14 repelling beads joined by 13 springs into a star with arms of 1, 1, 2, 3, 3 and 3 springs

Classical beads a to n move in three dimensions. Each of the springs ab, bc, cd, de, df, dg, di, dl, gh, ij, jk, lm, mn has the energy r²/2, and each of the 91 pairs of beads adds 1/r, r being their distance. Springs can cross. Enclose the lowest energy E₀.

Bounds are rounded outwards (lower ones down, upper ones up), the best c down, and energies in other dimensions up. Unless stated otherwise, gaps come from the printed bounds.

For any w > 0, 1/r ≥ m(w) − wr²/2 with m = (3/2)w^(1/3), and equality at w = 1/r³. Giving each pair a weight w leaves Σ m(w) plus a quadratic form in the positions, with the matrix Ω = L − L(w), where L is the springs' graph Laplacian and L(w) that of the weights. So Ω ⪰ 0 proves E₀ ≥ Σ m(w).

Equal weights. The degrees are 1, 2, 2, 6, 1, 1, 2, 1, 2, 2, 1, 2, 2, 1, and det(λ − L) = λ(λ − 1)(λ³ − 5λ² + 6λ − 1)²(λ⁶ − 15λ⁵ + 78λ⁴ − 182λ³ + 197λ² − 91λ + 14). Its lowest nonzero root, 0.19806, must cover the eigenvalue 14w of L(w), so w = 0.01414 (rounded down) and E₀ ≥ 33.00.

Paths. There are 13, 22, 23, 21, 9, 3 pairs at graph distances D = 1, 2, 3, 4, 5, 6. Try w = c/D³. By Cauchy–Schwarz a pair's r² is at most D times the sum of r² along a shortest path, so it loads each spring there by c/D², shared equally among such paths. The loads, divided by c, are
cd di dl: 1 + 6/4 + 9/9 + 10/16 + 5/25 + 2/36 = 4.3806
dg: 1 + 6/4 + 8/9 + 6/16 + 3/25 = 3.8839
bc ij lm: 1 + 2/4 + 6/9 + 8/16 + 5/25 + 2/36 = 2.9222
de df: 1 + 5/4 + 4/9 + 3/16 = 2.8819
gh: 1 + 1/4 + 5/9 + 3/16 + 3/25 = 2.1131
ab jk mn: 1 + 1/4 + 1/9 + 5/16 + 3/25 + 2/36 = 1.8492
Loads up to 1 keep Ω ⪰ 0, so c ≈ 0.2283. The unrounded c gives m ≈ 0.9167, 0.4584, 0.3056, 0.2292, 0.1833, 0.1528 and E₀ ≥ 35.95. Testing Ω directly allows c = 0.3424, for 41.15.

Free weights. E is convex in the Gram matrix of the beads, so its minimum in 13 dimensions is easy to find, and its unrounded distances give the best w, here rounded down.
pairs | D | r | w | m | r in 3D
ab jk mn | 1 | 1.185 | 0.6 | 1.2651 | 1.19
bc ij lm | 1 | 1.454 | 0.325 | 1.0313 | 1.46
cd di dl | 1 | 1.856 | 0.156 | 0.8075 | 1.86–1.91
de df | 1 | 1.359 | 0.398 | 1.1034 | 1.32–1.33
dg | 1 | 1.708 | 0.2 | 0.8772 | 1.70
gh | 1 | 1.246 | 0.516 | 1.2031 | 1.25
ac ik ln | 2 | 2.639 | 0.0544 | 0.5684 | 2.64–2.65
bd dj dm | 2 | 3.309 | 0.0276 | 0.4533 | 3.31–3.37
ce cf ei el fi fl | 2 | 2.401 | 0.0722 | 0.6246 | 2.05–3.18
cg gi gl | 2 | 2.805 | 0.0453 | 0.5347 | 2.54–2.78
ci cl il | 2 | 3.040 | 0.0355 | 0.4930 | 2.98–3.62
dh | 2 | 2.954 | 0.0387 | 0.5074 | 2.95
ef | 2 | 2.177 | 0.0969 | 0.6890 | 2.06
eg fg | 2 | 2.332 | 0.0788 | 0.6431 | 2.05–3.02
ad dk dn | 3 | 4.494 | 0.011 | 0.3336 | 4.50–4.55
be bf ej em fj fm | 3 | 3.684 | 0.02 | 0.4072 | 3.29–4.64
bg gj gm | 3 | 4.066 | 0.0148 | 0.3683 | 3.77–4.05
bi bl cj cm im jl | 3 | 4.320 | 0.0124 | 0.3472 | 4.21–5.01
ch hi hl | 3 | 3.848 | 0.0175 | 0.3894 | 3.54–3.78
eh fh | 3 | 3.416 | 0.025 | 0.4386 | 3.09–4.26
ae af ek en fk fn | 4 | 4.801 | 0.00903 | 0.3124 | 4.40–5.83
ag gk gn | 4 | 5.168 | 0.00724 | 0.2902 | 4.86–5.16
ai al ck cn in kl | 4 | 5.429 | 0.00624 | 0.2762 | 5.31–6.16
bh hj hm | 4 | 4.933 | 0.00832 | 0.3039 | 4.53–4.87
bj bm jm | 4 | 5.442 | 0.0062 | 0.2756 | 5.32–6.35
ah hk hn | 5 | 5.934 | 0.00478 | 0.2527 | 5.50–5.87
aj am bk bn jn km | 5 | 6.458 | 0.00371 | 0.2322 | 6.30–7.46
ak an kn | 6 | 7.404 | 0.00246 | 0.2025 | 7.23–8.55
Ω has the diagonal 0.28, 0.94, 1.149, 4.382, 0.098, 0.098, 0.924, 0.304, 1.149, 0.94, 0.28, 1.149, 0.94, 0.28, and exact elimination finds only the positive pivots 0.280, 0.368, 0.168, 0.802, 0.002, 0.001, 0.653, 0.001, 0.639, 0.441, 0.0006, 0.167, 0.008. So E₀ ≥ 43.55. Weights of 14 digits (0.01 s) give 43.57, and with the best of 150 descents in 3D,
43.57 ≤ E₀ ≤ 43.92.

Relative to the upper bound, the gap is 25% with equal weights, 18% with paths, 6.3% with the best c and 0.80% with free weights. The relaxed optimum spans 5 dimensions (numerically), with Σx² = 46.8, 46.8, 18.1, 3.07, 2.37 along its principal axes. The trial has Σx² = 63.3, 41.4, 15.7. Of the gap, from unrounded values, 0.8% is the quadratic form Ω, and the tangents lose 99.2%, led by the rows of ce (31.5%), eg (16.7%) and be (11.9%). The best energies found in 1D (58.91) and in 2D (44.77) obey the same bound.